# Second-order perturbation theory made rigorous with dressed annihilators: 2 electrons in 4 orbitals of iminoborane

Iminoborane (BH₂N, SMILES B=N). It lies along z. Bond lengths in Å: B–N 1.24. We keep 2 electrons in 4 localized RHF/6-31G* orbitals, and freeze the other 12. Filled in the mean field: 1 = σ(B–N). Empty: 2 = πx*(B–N), 3 = πy*(B–N), 4 = σ*(B–N).

H = Σ h_pq E_pq + ½ Σ (pq|rs) (E_pq E_rs − δ_qr E_ps), where E_pq = a†_p↑ a_q↑ + a†_p↓ a_q↓. It is defined by these rounded integrals, in units of 10 millihartree, with h_pq = h_qp and (pq|rs) = (qp|rs) = (rs|pq). Any others are zero.
h11 = −179, h22 = −67, h33 = −67, h44 = −23, h14 = 12
(11|11) = 79, (11|22) = 49, (11|33) = 49, (11|44) = 67, (22|22) = 46, (22|33) = 43, (22|44) = 48, (33|33) = 46, (33|44) = 48, (44|44) = 61
(12|12) = 2, (13|13) = 2, (14|14) = 13, (23|23) = 2, (24|24) = 5, (34|34) = 5
(11|14) = −12, (22|14) = −2, (33|14) = −2, (44|14) = −8

Proved bounds are rounded outwards, and the gaps between them come from the printed numbers. Means, estimates and other approximate numbers below are rounded one at a time, so a list of them can miss its exact total in the last digit, and one that shows as zero may just be small.

The aim is to bound the lowest energy E of 2 electrons from below. The plan, which follows Hastings, is to square operators that annihilate the ground state to first order in the repulsion. Write E12 for E_pq with p = 1 and q = 2, n1 = E11, T12 = E12 + E21, a1 = a_1↑ and |A|² = A†A.

## Normal order about the mean field

The mean-field determinant Φ = |2000⟩ has the energy −279, which is worked out below. Let i and j run over its filled orbitals and a and b over its empty ones, and count holes and excited electrons by x1 = 2 − n1, x2 = n2, x3 = n3 and x4 = n4. Then
H = −279 + F + V + V† + W,
where V = ½ Σ (ia|jb) E_ai E_bj excites two electrons:
V = E21² + E31² + 6.5 E41²
W is the rest of the repulsion, written with operators X_pq (p ≤ q) that give zero on Φ: the de-excitations E_ia, the T_ij and T_ab, and δn_p, which is n_p less its value in Φ. It is Σ (pq|rs) X_pq† X_rs, with a factor ½ on each term in which neither X is a de-excitation. That leaves a one-electron operator F. It is the Fock operator, measured from Φ,
100 x1 + 29 x2 + 29 x3 + 98 x4
less the self-repulsion that W gives to a single hole or excited electron, which is ½ Σ_k (ik|kj) or ½ Σ_c (ac|cb), summed over the orbitals on its own side:
F = 60.5 x1 + 2.5 x2 + 2.5 x3 + 62.5 x4

## A trial state

H is small enough to diagonalize numerically, so we use the ground state and its energy to choose a short trial state, allowing up to seven configurations and 26 determinants in all. For an upper bound, mix these configurations, where |2000⟩ means a†_1↑ a†_1↓ acting on the vacuum, and so on:
φ1 = |2000⟩
φ2 = |0002⟩
The determinant |2000⟩ has the energy −2·179 + 79 = −279. By the Slater–Condon rules, the lower triangle of ⟨φi|H + 279|φj⟩ is
φ1: 0
φ2: 13, 294
Take ψ = 20 φ1 − φ2. Then ⟨ψ|H + 279|ψ⟩ = −226 and ⟨ψ|ψ⟩ = 401, so E ≤ −279 − 226/401 ≤ −279.56.

For comparison, second-order perturbation theory lowers the energy by Σ (ia|jb)(2 (ia|jb) − (ib|ja))/(ε_a + ε_b − ε_i − ε_j). With the diagonal of the Fock matrix as ε, and one term for each set of orbitals, that is 4/258 + 4/258 + 169/396 ≈ 0.46. It is an estimate, and not a bound in either direction.

## Dropping the rest of the repulsion

W gives zero on Φ, so dropping it costs nothing at first order. But it has to be nonnegative, and the factor ½, or the rounding of the integrals, can spoil that. Here W is nonnegative already, but we can still trade terms between it and F. We may add a little of some |X|², and pay for that out of F, using |E_ia|² ≤ x_i + x_a, δn_p² ≤ 2 x_p, and T_pq² ≤ 2 x_p + 2 x_q for two filled or two empty orbitals. Where W has some to spare, it can give to F instead, because an integer q has q² ≥ ±q. We tune these amounts numerically for the best bound, together with the weights of the squares in the next section.

Since the δn add up to zero, δn4 can be eliminated, and an exact Cholesky factorization of the coefficients then shows that
W + 0.1 δn2² + 0.1 δn3² + 0.1 δn4² + 0.1 T23² − 1.5 δn1² ≥ 0.
The terms after W are at most −1.5 x1 + 0.4 x2 + 0.4 x3 + 0.2 x4, which comes out of F.

## Dressing the annihilators

To first order the ground state is (1 − ½ Σ t_iajb E_ai E_bj) Φ, for some amplitudes t. To that order it is annihilated by a_a + θ_a and by a_i† + θ_i, where
θ_a = Σ t_iajb a_i E_bj (summed over i, j, b) and θ_i = −Σ t_iajb a_a† E_bj (summed over a, j, b).
Square each of these with a weight w_p, and add its partner w_p |θ_p†|², and the same for spin down. The squares contain w_p x_p, which comes out of F. Their cross terms add up to exactly V + V† if
t_iajb = (ia|jb)/(w_i + w_a + w_j + w_b).
What remains is the anticommutator w_p (θ†θ + θθ†), in which the partner has cancelled the terms with six fermion operators. To bound it, expand θ = Σ c_m m, where each m is a different product of three operators that create holes or excited electrons. Each m†m + mm† is at most 1. If m and m′ have no factor in common, m† anticommutes with m′. If they share one or two factors, their cross terms are at most ½ |c c′| or |c c′| times the number of holes and excited electrons in the spin orbitals that they don't share.

The constants add up to the second-order formula with w_a in place of ε_a and −w_i in place of ε_i, so the weights should be as large as F allows. Its coefficients of x, after paying for W, are (62, 2.1, 2.1, 62.3). There are as many holes as excited electrons, so a chemical potential can move any amount from one side to the other. Only the sums w_i + w_a matter, and the tightest limit is about w1 + w2 ≤ 64.1. It can be worth exceeding a limit, but then the leftover one-electron operator goes negative, and that is paid for below. To avoid that, some must also be kept back for the cross terms, and a term b T_pq between two filled or two empty orbitals needs the amounts kept back from them to have a product of about b² or more. We alternate between tuning and adjusting what is kept back for the cross terms, and stop after three adjustments. Tuning the weights numerically, together with the changes to W, gives
w1 = 32, w2 = 32, w3 = 32, w4 = 92
The second-order formula then gives 4/128 + 4/128 + 169/248 ≈ 0.74.
With Σ for the sum over the two spins, and rounding up,
θ1 = −(2/128) a2†E21 − (2/128) a3†E31 − (13/248) a4†E41
32 Σ (θ1†θ1 + θ1θ1†) ≤ 0.21 + 0.04 x2 + 0.04 x3 + 0.06 x4
θ2 = (2/128) a1E21
32 Σ (θ2†θ2 + θ2θ2†) ≤ 0.02
θ3 = (2/128) a1E31
32 Σ (θ3†θ3 + θ3θ3†) ≤ 0.02
θ4 = (13/248) a1E41
92 Σ (θ4†θ4 + θ4θ4†) ≤ 0.51

Subtracting all this leaves the one-electron operator
30 x1 − 29.94 x2 − 29.94 x3 − 29.76 x4
It is zero in Φ. Filling the lowest eigenvectors of its matrix, with their eigenvalues bounded in exact arithmetic, shows that it is never below 0. Hence
E ≥ −279 − 0.21 − 0.02 − 0.02 − 0.51 = −279.76

The lower bound is at most 0.20 below the upper bound. Evaluating each nonnegative part in ψ shows where that slack lies.

| part | slack |
| --- | --- |
| the squares of the dressed operators | 0.06 |
| their partners | 0.00 |
| the bounds on the anticommutators | 0.02 |
| the dropped W, and the bounds on the terms added to it | 0.11 |
| the leftover one-electron operator | 0.00 |
| rounding of the total and of the rows above | 0.01 |

We also tried keeping part of |E14|² back from W and dressing it too, but that raised the bound by only about 0.01, so we stay with the simpler proof. For such a try we roughly estimate each de-excitation's gain, and take up to four, in the order of their orbitals, from those whose estimates are over 8% of the largest.

## Result

So −279.76 ≤ E ≤ −279.56 is proved for this Hamiltonian. The window is 0.20 wide (about 2.0 millihartree), against the 0.56 by which the upper bound lies below the mean-field determinant. Diagonalizing in floating point gives E ≈ −279.61, which isn't part of the proof.

# The same method for 2 electrons in 4 orbitals of iminoborane with its B–N bond stretched to 1.75 Å

Iminoborane (BH₂N, SMILES B=N), with its B–N bond stretched from 1.24 to 1.75 Å. It lies along z. We keep 2 electrons in 4 localized RHF/6-31G* orbitals, and freeze the other 12. Filled in the mean field: 1 = σ(B–N). Empty: 2 = πx*(B–N), 3 = πy*(B–N), 4 = σ*(B–N).

H = Σ h_pq E_pq + ½ Σ (pq|rs) (E_pq E_rs − δ_qr E_ps), where E_pq = a†_p↑ a_q↑ + a†_p↓ a_q↓. It is defined by these rounded integrals, in units of 10 millihartree, with h_pq = h_qp and (pq|rs) = (qp|rs) = (rs|pq). Any others are zero.
h11 = −135, h22 = −68, h33 = −68, h44 = −61, h14 = 10
(11|11) = 64, (11|22) = 41, (11|33) = 41, (11|44) = 59, (22|22) = 43, (22|33) = 40, (22|44) = 44, (33|33) = 43, (33|44) = 44, (44|44) = 60
(12|12) = 2, (13|13) = 2, (14|14) = 15, (23|23) = 2, (24|24) = 4, (34|34) = 4
(11|14) = −10, (22|14) = 2, (33|14) = 2, (44|14) = −5
(12|24) = 1, (13|34) = 1

The aim is to bound the lowest energy E of 2 electrons from below.

## Normal order about the mean field

The mean-field determinant Φ = |2000⟩ has the energy −206, which is worked out below. Let i and j run over its filled orbitals and a and b over its empty ones, and count holes and excited electrons by x1 = 2 − n1, x2 = n2, x3 = n3 and x4 = n4. Then
H = −206 + F + V + V† + W,
where V = ½ Σ (ia|jb) E_ai E_bj excites two electrons:
V = E21² + E31² + 7.5 E41²
W is the rest of the repulsion, written with operators X_pq (p ≤ q) that give zero on Φ: the de-excitations E_ia, the T_ij and T_ab, and δn_p, which is n_p less its value in Φ. That leaves a one-electron operator F. It is the Fock operator, measured from Φ,
71 x1 + 12 x2 + 12 x3 + 42 x4
less the self-repulsion that W gives to a single hole or excited electron, which is ½ Σ_k (ik|kj) or ½ Σ_c (ac|cb), summed over the orbitals on its own side:
F = 39 x1 − 12.5 x2 − 12.5 x3 + 8 x4

## A trial state

H is small enough to diagonalize numerically, so we use the ground state and its energy to choose a short trial state, allowing up to seven configurations and 26 determinants in all. For an upper bound, mix these configurations, where |2000⟩ means a†_1↑ a†_1↓ acting on the vacuum, and so on:
φ1 = |2000⟩
φ2 = |0002⟩
The determinant |2000⟩ has the energy −2·135 + 64 = −206. By the Slater–Condon rules, the lower triangle of ⟨φi|H + 206|φj⟩ is
φ1: 0
φ2: 15, 144
Take ψ = 10 φ1 − φ2. Then ⟨ψ|H + 206|ψ⟩ = −156 and ⟨ψ|ψ⟩ = 101, so E ≤ −206 − 156/101 ≤ −207.54.

For comparison, second-order perturbation theory lowers the energy by Σ (ia|jb)(2 (ia|jb) − (ib|ja))/(ε_a + ε_b − ε_i − ε_j). With the diagonal of the Fock matrix as ε, and one term for each set of orbitals, that is 4/166 + 4/166 + 225/226 ≈ 1.04.

## Dropping the rest of the repulsion

W gives zero on Φ, so dropping it costs nothing at first order. But it has to be nonnegative, and the factor ½, or the rounding of the integrals, can spoil that. Here W is nonnegative already, but we can still trade terms between it and F. We may add a little of some |X|², and pay for that out of F, using |E_ia|² ≤ x_i + x_a, δn_p² ≤ 2 x_p, and T_pq² ≤ 2 x_p + 2 x_q for two filled or two empty orbitals. Where W has some to spare, it can give to F instead, because an integer q has q² ≥ ±q.

Since the δn add up to zero, δn4 can be eliminated, and an exact Cholesky factorization of the coefficients then shows that
W − 1.3 δn4² − 2.1(δn1 + δn4)² ≥ 0.
Use (δn1 + δn4)² ≥ x1 − x4. The terms after W are at most −2.1 x1 + 0.8 x4, which comes out of F.

## Dressing the annihilators

The constants add up to the second-order formula with w_a in place of ε_a and −w_i in place of ε_i, so the weights should be as large as F allows. Its coefficients of x, after paying for W, are (41.1, −12.5, −12.5, 7.2). Only the sums w_i + w_a matter, and the tightest limit is about w1 + w2 ≤ 28.6. It can be worth exceeding a limit, but then the leftover one-electron operator goes negative, and that is paid for below. Tuning the weights numerically, together with the changes to W, gives
w1 = 14, w2 = 14, w3 = 14, w4 = 33
The second-order formula then gives 4/56 + 4/56 + 225/94 ≈ 2.54.
With Σ for the sum over the two spins, and rounding up,
θ1 = −(2/56) a2†E21 − (2/56) a3†E31 − (15/94) a4†E41
14 Σ (θ1†θ1 + θ1θ1†) ≤ 0.79 + 0.1 x2 + 0.1 x3 + 0.16 x4
θ2 = (2/56) a1E21
14 Σ (θ2†θ2 + θ2θ2†) ≤ 0.04
θ3 = (2/56) a1E31
14 Σ (θ3†θ3 + θ3θ3†) ≤ 0.04
θ4 = (15/94) a1E41
33 Σ (θ4†θ4 + θ4θ4†) ≤ 1.69

Subtracting all this leaves the one-electron operator
27.1 x1 − 26.6 x2 − 26.6 x3 − 25.96 x4
It is zero in Φ. Filling the lowest eigenvectors of its matrix, with their eigenvalues bounded in exact arithmetic, shows that it is never below 0. Hence
E ≥ −206 − 0.79 − 0.04 − 0.04 − 1.69 = −208.56

The lower bound is at most 1.02 below the upper bound.

| part | slack |
| --- | --- |
| the squares of the dressed operators | 0.47 |
| their partners | 0.02 |
| the bounds on the anticommutators | 0.03 |
| the dropped W, and the bounds on the terms added to it | 0.47 |
| the leftover one-electron operator | 0.02 |
| rounding of the total and of the rows above | 0.01 |

We also tried keeping part of |E14|² back from W and dressing it too, but that raised the bound by only about 0.08, so we stay with the simpler proof.

## Result

So −208.56 ≤ E ≤ −207.54 is proved for this Hamiltonian. The window is 1.02 wide (about 10 millihartree), against the 1.54 by which the upper bound lies below the mean-field determinant. Diagonalizing in floating point gives E ≈ −207.60, which isn't part of the proof.

# The same method for 2 electrons in 4 orbitals of iminoborane with its B–N bond stretched to 2.15 Å

Iminoborane (BH₂N, SMILES B=N), with its B–N bond stretched from 1.24 to 2.15 Å. It lies along z. Bond lengths in Å: N–H4 0.99. We keep 2 electrons in 4 localized RHF/6-31G* orbitals, and freeze the other 12. Filled in the mean field: 1 = σ(B–N–H4). Empty: 2 = πx*(B–N), 3 = πy*(B–N), 4 = σ*(B–N).

H = Σ h_pq E_pq + ½ Σ (pq|rs) (E_pq E_rs − δ_qr E_ps), where E_pq = a†_p↑ a_q↑ + a†_p↓ a_q↓. It is defined by these rounded integrals, in units of 10 millihartree, with h_pq = h_qp and (pq|rs) = (qp|rs) = (rs|pq). Any others are zero.
h11 = −99, h22 = −60, h33 = −60, h44 = −59, h14 = 7
(11|11) = 48, (11|22) = 33, (11|33) = 33, (11|44) = 47, (22|22) = 42, (22|33) = 38, (22|44) = 41, (33|33) = 42, (33|44) = 41, (44|44) = 55
(12|12) = 2, (13|13) = 2, (14|14) = 14, (23|23) = 2, (24|24) = 3, (34|34) = 3
(11|14) = −7, (22|14) = 4, (33|14) = 4, (44|14) = −2
(12|24) = 2, (13|34) = 2

The aim is to bound the lowest energy E of 2 electrons from below.

## Normal order about the mean field

The mean-field determinant Φ = |2000⟩ has the energy −150, which is worked out below. Let i and j run over its filled orbitals and a and b over its empty ones, and count holes and excited electrons by x1 = 2 − n1, x2 = n2, x3 = n3 and x4 = n4. Then
H = −150 + F + V + V† + W,
where V = ½ Σ (ia|jb) E_ai E_bj excites two electrons:
V = E21² + E31² + 7 E41²
W is the rest of the repulsion, written with operators X_pq (p ≤ q) that give zero on Φ: the de-excitations E_ia, the T_ij and T_ab, and δn_p, which is n_p less its value in Φ. That leaves a one-electron operator F. It is the Fock operator, measured from Φ,
51 x1 + 4 x2 + 4 x3 + 21 x4
less the self-repulsion that W gives to a single hole or excited electron, which is ½ Σ_k (ik|kj) or ½ Σ_c (ac|cb), summed over the orbitals on its own side:
F = 27 x1 − 19.5 x2 − 19.5 x3 − 9.5 x4

## A trial state

H is small enough to diagonalize numerically, so we use the ground state and its energy to choose a short trial state, allowing up to seven configurations and 26 determinants in all. For an upper bound, mix these configurations, where |2000⟩ means a†_1↑ a†_1↓ acting on the vacuum, and so on:
φ1 = |2000⟩
φ2 = |0002⟩
φ3 = |0200⟩ + |0020⟩
The determinant |2000⟩ has the energy −2·99 + 48 = −150. By the Slater–Condon rules, the lower triangle of ⟨φi|H + 150|φj⟩ is
φ1: 0
φ2: 14, 87
φ3: 4, 6, 148
Take ψ = 50 φ1 − 8 φ2 − φ3. Then ⟨ψ|H + 150|ψ⟩ = −5788 and ⟨ψ|ψ⟩ = 2566, so E ≤ −150 − 5788/2566 ≤ −152.25.

For comparison, second-order perturbation theory lowers the energy by Σ (ia|jb)(2 (ia|jb) − (ib|ja))/(ε_a + ε_b − ε_i − ε_j). With the diagonal of the Fock matrix as ε, and one term for each set of orbitals, that is 4/110 + 4/110 + 196/144 ≈ 1.43.

## Dropping the rest of the repulsion

W gives zero on Φ, so dropping it costs nothing at first order. But it has to be nonnegative, and the factor ½, or the rounding of the integrals, can spoil that. Here |E12|² has the coefficient 2, T24² has 1.5 and each of their cross terms 2, whose square is more than the product. Add a little of some |X|², and pay for that out of F, using |E_ia|² ≤ x_i + x_a, δn_p² ≤ 2 x_p, and T_pq² ≤ 2 x_p + 2 x_q for two filled or two empty orbitals. Where W has some to spare, it can give to F instead, because an integer q has q² ≥ ±q.

Since the δn add up to zero, δn4 can be eliminated, and an exact Cholesky factorization of the coefficients then shows that
W + 0.6|E12|² + 0.6|E13|² + 0.1 T24² + 0.1 T34² − 0.5 δn1² − 1.9 δn2² − 1.9 δn3² − 2.1 δn4² − 0.7(δn1 + δn4)² ≥ 0.
Use (δn1 + δn4)² ≥ x1 − x4. The terms after W are at most −1.1 x2 − 1.1 x3 − x4, which comes out of F.

## Dressing the annihilators

The constants add up to the second-order formula with w_a in place of ε_a and −w_i in place of ε_i, so the weights should be as large as F allows. Its coefficients of x, after paying for W, are (27, −18.4, −18.4, −8.5). Only the sums w_i + w_a matter, and the tightest limit is about w1 + w2 ≤ 8.6. It can be worth exceeding a limit, but then the leftover one-electron operator goes negative, and that is paid for below. Tuning the weights numerically, together with the changes to W, gives
w1 = 4, w2 = 4, w3 = 4, w4 = 13
The second-order formula then gives 4/16 + 4/16 + 196/34 ≈ 6.26.
With Σ for the sum over the two spins, and rounding up,
θ1 = −(2/16) a2†E21 − (2/16) a3†E31 − (14/34) a4†E41
4 Σ (θ1†θ1 + θ1θ1†) ≤ 1.61 + 0.27 x2 + 0.27 x3 + 0.42 x4
θ2 = (2/16) a1E21
4 Σ (θ2†θ2 + θ2θ2†) ≤ 0.13
θ3 = (2/16) a1E31
4 Σ (θ3†θ3 + θ3θ3†) ≤ 0.13
θ4 = (14/34) a1E41
13 Σ (θ4†θ4 + θ4θ4†) ≤ 4.41

Subtracting all this leaves the one-electron operator
23 x1 − 22.67 x2 − 22.67 x3 − 21.92 x4
It is zero in Φ. Filling the lowest eigenvectors of its matrix, with their eigenvalues bounded in exact arithmetic, shows that it is never below 0. Hence
E ≥ −150 − 1.61 − 0.13 − 0.13 − 4.41 = −156.28

The lower bound is at most 4.03 below the upper bound.

| part | slack |
| --- | --- |
| the squares of the dressed operators | 2.44 |
| their partners | 0.15 |
| the bounds on the anticommutators | 0.05 |
| the dropped W, and the bounds on the terms added to it | 1.33 |
| the leftover one-electron operator | 0.05 |
| rounding of the total and of the rows above | 0.01 |

We also tried keeping part of |E14|² back from W and dressing it too, but that raised the bound by only about 0.32, so we stay with the simpler proof.

## Result

So −156.28 ≤ E ≤ −152.25 is proved for this Hamiltonian. The window is 4.03 wide (about 40 millihartree), against the 2.25 by which the upper bound lies below the mean-field determinant. Diagonalizing in floating point gives E ≈ −152.28, which isn't part of the proof.

# The same method for one C–C σ bond and one C–N σ bond of the molecule CC1CN1

The molecule C₃H₇N (SMILES CC1CN1, with its heavy atoms numbered from the left). Bond lengths in Å: C2–C3 1.48; C3–N 1.45. We keep 4 electrons in 4 delocalized RHF/cc-pVDZ orbitals, named by their main parts, and freeze the other 28. Filled in the mean field: 1 = σ(C3–N) + σ(C2–C3), 2 = σ(C3–N) − σ(C2–C3). Empty: 3 = σ*(C3–N) + σ*(C2–C3), 4 = σ*(C3–N) − σ*(C2–C3).

H = Σ h_pq E_pq + ½ Σ (pq|rs) (E_pq E_rs − δ_qr E_ps), where E_pq = a†_p↑ a_q↑ + a†_p↓ a_q↓. It is defined by these rounded integrals, in units of 10 millihartree, with h_pq = h_qp and (pq|rs) = (qp|rs) = (rs|pq). Any others are zero.
h11 = −248, h22 = −197, h33 = −135, h44 = −134, h12 = −1, h14 = −15, h23 = −2, h24 = 4, h34 = −5
(11|11) = 64, (11|22) = 53, (11|33) = 52, (11|44) = 58, (22|22) = 52, (22|33) = 50, (22|44) = 52, (33|33) = 51, (33|44) = 52, (44|44) = 60
(12|12) = 13, (13|13) = 6, (14|14) = 11, (23|23) = 12, (24|24) = 5, (34|34) = 9
(11|12) = 3, (11|13) = −2, (11|14) = 5, (11|23) = −3, (11|24) = −2, (11|34) = 4, (22|12) = −2, (22|13) = 1, (22|14) = 4, (22|23) = 2, (22|24) = −1, (22|34) = −1, (33|12) = 1, (33|13) = −1, (33|14) = 3, (33|23) = 2, (33|24) = −1, (33|34) = 2, (44|12) = −1, (44|13) = 1, (44|14) = 7, (44|23) = 1, (44|24) = −1
(12|13) = −6, (12|14) = −1, (12|23) = −1, (12|24) = −3, (12|34) = 9, (13|14) = 2, (13|23) = 2, (13|24) = 5, (13|34) = −5, (14|23) = 9, (14|24) = −1, (23|24) = −1, (24|34) = −3

The aim is to bound the lowest energy E of 4 electrons from below.

## Normal order about the mean field

The mean-field determinant Φ = |2200⟩ has the energy −588, which is worked out below. Let i and j run over its filled orbitals and a and b over its empty ones, and count holes and excited electrons by x1 = 2 − n1, x2 = 2 − n2, x3 = n3 and x4 = n4. Then
H = −588 + F + V + V† + W,
where V = ½ Σ (ia|jb) E_ai E_bj excites two electrons:
V = 3 E31² + 2 E31E41 + 2 E31E32 + 5 E31E42 + 5.5 E41² + 9 E41E32 − E41E42 + 6 E32² − E32E42 + 2.5 E42²
W is the rest of the repulsion, written with operators X_pq (p ≤ q) that give zero on Φ: the de-excitations E_ia, the T_ij and T_ab, and δn_p, which is n_p less its value in Φ. That leaves a one-electron operator F. It is the Fock operator, measured from Φ,
91 x1 + 52 x2 + 51 x3 + 70 x4 + T13 + T14
less the self-repulsion that W gives to a single hole or excited electron, which is ½ Σ_k (ik|kj) or ½ Σ_c (ac|cb), summed over the orbitals on its own side:
F = 52.5 x1 + 19.5 x2 + 21 x3 + 35.5 x4 + 0.5 T12 + T13 + T14 − T34

## A trial state

H is small enough to diagonalize numerically, so we use the ground state and its energy to choose a short trial state, allowing up to seven configurations and 26 determinants in all. For an upper bound, mix these configurations, where |↑↓20⟩ means a†_1↑ a†_2↓ a†_3↑ a†_3↓ acting on the vacuum, and so on:
φ1 = |2200⟩
φ2 = |↑↑↓↓⟩ − 2|↑↓↑↓⟩ + |↑↓↓↑⟩ + |↓↑↑↓⟩ − 2|↓↑↓↑⟩ + |↓↓↑↑⟩
φ3 = |2020⟩
φ4 = |0202⟩
φ5 = |0220⟩
φ6 = |2002⟩
φ7 = |↑↓20⟩ − |↓↑20⟩
The determinant |2200⟩ has the energy −2·248 − 2·197 + 64 + 52 + 4·53 − 2·13 = −588. By the Slater–Condon rules, the lower triangle of ⟨φi|H + 588|φj⟩ is
φ1: 0
φ2: 54, 2430
φ3: 12, 0, 133
φ4: 11, 0, 0, 236
φ5: 6, −54, 13, 9, 203
φ6: 5, −54, 9, 13, 0, 158
φ7: −4, −6, 4, 0, −6, 0, 352
Take ψ = 200 φ1 − 5 φ2 − 17 φ3 − 9 φ4 − 6 φ5 − 6 φ6 + 2 φ7. Then ⟨ψ|H + 588|ψ⟩ = −125717 and ⟨ψ|ψ⟩ = 40750, so E ≤ −588 − 125717/40750 ≤ −591.08.

For comparison, second-order perturbation theory lowers the energy by Σ (ia|jb)(2 (ia|jb) − (ib|ja))/(ε_a + ε_b − ε_i − ε_j). With the diagonal of the Fock matrix as ε, and one term for each set of orbitals, that is 36/284 + 8/303 + 8/245 + 244/264 + 121/322 + 2/283 + 144/206 + 2/225 + 25/244 ≈ 2.30.

## Dropping the rest of the repulsion

W gives zero on Φ, so dropping it costs nothing at first order. But it has to be nonnegative, and the factor ½, or the rounding of the integrals, can spoil that. Add a little of some |X|², and pay for that out of F, using |E_ia|² ≤ x_i + x_a, δn_p² ≤ 2 x_p, and T_pq² ≤ 2 x_p + 2 x_q for two filled or two empty orbitals. Where W has some to spare, it can give to F instead, because an integer q has q² ≥ ±q.

Since the δn add up to zero, δn4 can be eliminated, and an exact Cholesky factorization of the coefficients then shows that
W + 1.8 δn1² + δn3² + 0.3 δn4² + 2.7|E13|² + 4.5|E14|² + 0.1|E23|² − 0.3 δn2² ≥ 0.
The terms after W are at most 10.8 x1 − 0.2 x2 + 4.8 x3 + 5.1 x4, which comes out of F.

## Dressing the annihilators

The constants add up to the second-order formula with w_a in place of ε_a and −w_i in place of ε_i, so the weights should be as large as F allows. Its coefficients of x, after paying for W, are (41.7, 19.7, 16.2, 30.4). Only the sums w_i + w_a matter, and the tightest limit is about w2 + w3 ≤ 35.9. It can be worth exceeding a limit, but then the leftover one-electron operator goes negative, and that is paid for below. Tuning the weights numerically, together with the changes to W, gives
w1 = 28, w2 = 13, w3 = 13, w4 = 26
The second-order formula then gives 36/82 + 8/95 + 8/67 + 244/80 + 121/108 + 2/93 + 144/52 + 2/65 + 25/78 ≈ 7.96.
With Σ for the sum over the two spins, and rounding up,
θ1 = −(6/82) a3†E31 − (2/95) a3†E41 − (2/67) a3†E32 − (5/80) a3†E42 − (2/95) a4†E31 − (11/108) a4†E41 − (9/80) a4†E32 + (1/93) a4†E42
28 Σ (θ1†θ1 + θ1θ1†) ≤ 2.06 + 0.8 x1 + 1.11 x2 + 1.63 x3 + 1.56 x4
θ2 = −(2/67) a3†E31 − (9/80) a3†E41 − (12/52) a3†E32 + (1/65) a3†E42 − (5/80) a4†E31 + (1/93) a4†E41 + (1/65) a4†E32 − (5/78) a4†E42
13 Σ (θ2†θ2 + θ2θ2†) ≤ 2.03 + 0.73 x1 + 0.59 x2 + 1.01 x3 + 1.04 x4
θ3 = (6/82) a1E31 + (2/95) a1E41 + (2/67) a1E32 + (5/80) a1E42 + (2/67) a2E31 + (9/80) a2E41 + (12/52) a2E32 − (1/65) a2E42
13 Σ (θ3†θ3 + θ3θ3†) ≤ 2.09 + 1.21 x1 + 1.18 x2 + 0.62 x3 + 0.75 x4
θ4 = (2/95) a1E31 + (11/108) a1E41 + (9/80) a1E32 − (1/93) a1E42 + (5/80) a2E31 − (1/93) a2E41 − (1/65) a2E32 + (5/78) a2E42
26 Σ (θ4†θ4 + θ4θ4†) ≤ 1.8 + 1.24 x1 + 1.31 x2 + 0.92 x3 + 0.64 x4

Subtracting all this leaves the one-electron operator
9.72 x1 + 2.51 x2 − 0.98 x3 + 0.41 x4 + 0.5 T12 + T13 + T14 − T34
It is zero in Φ. Filling the lowest eigenvectors of its matrix, with their eigenvalues bounded in exact arithmetic, shows that it is never below −0.48. Hence
E ≥ −588 − 2.06 − 2.03 − 2.09 − 1.8 − 0.48 = −596.46

The lower bound is at most 5.38 below the upper bound.

| part | slack |
| --- | --- |
| the squares of the dressed operators | 2.85 |
| their partners | 0.07 |
| the bounds on the anticommutators | 0.34 |
| the dropped W, and the bounds on the terms added to it | 1.47 |
| the leftover one-electron operator | 0.65 |

We also tried keeping parts of |E14|² and |E23|² back from W and dressing them too, but tuning showed that little or nothing is worth keeping, so we stay with the simpler proof.

## Result

So −596.46 ≤ E ≤ −591.08 is proved for this Hamiltonian. The window is 5.38 wide (about 54 millihartree), against the 3.08 by which the upper bound lies below the mean-field determinant. Diagonalizing in floating point gives E ≈ −591.27, which isn't part of the proof.